Partition function of an Ising spin glass on a small-world ring

Spins σ = ±1 on sites a to j have H = −ΣJσσ′ over 14 bonds.
J = 1: ah, ai, de, fj, gh, hi
J = −1: cd
J = 2: ab, bc, di, ef, fg, ij
J = −2: aj
Bound ln Z at kT = 2.

Bounds are rounded outwards (lower ones down, upper ones up), and the gaps between them come from the printed numbers.

As a trial state, keep only the tree ab, aj, bc, de, di, ef, fg, gh, ij. Correlations multiply along it, with t₁ = tanh(1/2) = 0.4621 and t₂ = tanh(1) = 0.7616, so the other bonds' J⟨σσ⟩ are: ah via jidefg, −t₁²t₂⁵; ai via j, −t₂²; cd via baji, t₂⁵; fj via edi, t₁t₂³; hi via gfed, t₁²t₂³. Gibbs–Bogoliubov adds (−t₂² + t₁t₂³ + t₁²t₂³ + t₂⁵ − t₁²t₂⁵)/T to 10 ln 2 + 7 ln cosh(1) + 2 ln cosh(1/2), so ln Z ≥ 10.168. Retuning the tree's correlations gives 10.267, with de moving most, to 0.71.

If a random tree contains each bond with probability ρ, then H is the mean of tree models with couplings J/ρ, and convexity bounds ln Z from above. With the two trees
ai, aj, bc, cd, de, di, ef, gh, hi
ab, ah, aj, bc, di, ef, fg, fj, ij
equally likely, ln Z ≤ 10 ln 2 + (3/2) ln cosh(2) + (15/2) ln cosh(1) ≤ 12.173. Weighting all spanning trees by Π|J| makes ρ = |J| times the effective resistance: it runs from about 0.34 on ai to about 0.82 on ab. The unrounded values give 12.136.

Any n sites can hold Σρ ≤ n − 1, and within that limit the best ρ evens out |J|/ρ. Taking the densest part each time, and then contracting it, gives ai, aj, ij, with Σ|J| = 5 for two tree bonds; then ab, bc, cd, di, with Σ|J| = 7 for three tree bonds; then the rest, with Σ|J| = 9 for four tree bonds. So ln Z ≤ 10 ln 2 + 2 ln cosh(5/4) + 3 ln cosh(7/6) + 4 ln cosh(9/8) ≤ 12.030, whatever the signs.

Splitting Z by the relative signs of some spins merges them into one, which feels the sum of their fields. Each line bounds one branch's ln Z with its own best ρ, after any constant ΣJσσ′/T among the merged spins.
a = i: field 2b + 2d + 2h; 1/2 + 9 ln 2 + 3 ln cosh(7/6) + 4 ln cosh(1) + ln cosh(1/2) ≤ 10.292
a = −i: field 2b − 2d − 4j; −1/2 + 9 ln 2 + ln cosh(2) + 3 ln cosh(7/6) + 3 ln cosh(1) + ln cosh(1/2) ≤ 10.184
a = i = c: field 4b + d + 2h; 1/2 + 8 ln 2 + ln cosh(2) + 3 ln cosh(1) + 2 ln cosh(3/4) + ln cosh(1/2) ≤ 9.3082
a = i = −c: field 3d + 2h; 1/2 + 8 ln 2 + ln cosh(3/2) + 4 ln cosh(1) + ln cosh(1/2) ≤ 8.7559
a = −i = c: field 4b − 3d − 4j; −1/2 + 8 ln 2 + 2 ln cosh(2) + ln cosh(3/2) + 3 ln cosh(1) + ln cosh(1/2) ≤ 9.9721
a = −i = −c: field −d − 4j; −1/2 + 8 ln 2 + ln cosh(2) + 2 ln cosh(1) + 2 ln cosh(3/4) + ln cosh(1/2) ≤ 7.8744
a = i = c = b: field d + 2h; 5/2 + 7 ln 2 + 3 ln cosh(1) + 2 ln cosh(3/4) + ln cosh(1/2) ≤ 9.2901
a = i = c = −b: field d + 2h; −3/2 + 7 ln 2 + 3 ln cosh(1) + 2 ln cosh(3/4) + ln cosh(1/2) ≤ 5.2901
a = i = −c = b: field 3d + 2h; 1/2 + 7 ln 2 + ln cosh(3/2) + 4 ln cosh(1) + ln cosh(1/2) ≤ 8.0628
a = i = −c = −b: field 3d + 2h; 1/2 + 7 ln 2 + ln cosh(3/2) + 4 ln cosh(1) + ln cosh(1/2) ≤ 8.0628
a = −i = c = b: field −3d − 4j; 3/2 + 7 ln 2 + ln cosh(2) + ln cosh(3/2) + 3 ln cosh(1) + ln cosh(1/2) ≤ 9.9540
a = −i = c = −b: field −3d − 4j; −5/2 + 7 ln 2 + ln cosh(2) + ln cosh(3/2) + 3 ln cosh(1) + ln cosh(1/2) ≤ 5.9540
a = −i = −c = b: field −d − 4j; −1/2 + 7 ln 2 + ln cosh(2) + 2 ln cosh(1) + 2 ln cosh(3/4) + ln cosh(1/2) ≤ 7.1813
a = −i = −c = −b: field −d − 4j; −1/2 + 7 ln 2 + ln cosh(2) + 2 ln cosh(1) + 2 ln cosh(3/4) + ln cosh(1/2) ≤ 7.1813
The table sums Z over these branches and those of further splits, giving each its own retuned tree for the lower bound. The spins are picked greedily for the upper bound, in an untimed search. Gaps are relative to ln Z − 10 ln 2, which by enumeration is 3.617.
spins merged | ln Z ≥ | ln Z ≤ | gap | time
ai | 10.451 | 10.933 | 13% | 0.07 s
aic | 10.487 | 10.632 | 4.0% | 0.1 s
aicb | 10.487 | 10.632 | 4.0% | 0.2 s
aicbd | 10.502 | 10.645 | 4.0% | 0.4 s
aicbdf | 10.540 | 10.647 | 3.0% | 0.3 s
aicbdfg | 10.547 | 10.548 | 0.028% | 0.09 s

Of two rings of 3 bonds, aij is frustrated; of one ring of 4 bonds, that one is frustrated. Enumeration gives the levels −17 (×2), −15 (×4), −13 (×10), −11 (×22), … and ln Z = 10.548. Bethe's choice ρ = 1 gives 10.809, which the bounds already show to be too high. At other temperatures, without branching, ln Z is bounded as follows.
T | tree ≥ | exact | reweighted ≤
8 | 7.15 | 7.20 | 7.31
4 | 7.80 | 7.94 | 8.39
1 | 17.96 | 18.03 | 21.78
1/2 | 34.72 | 34.73 | 42.70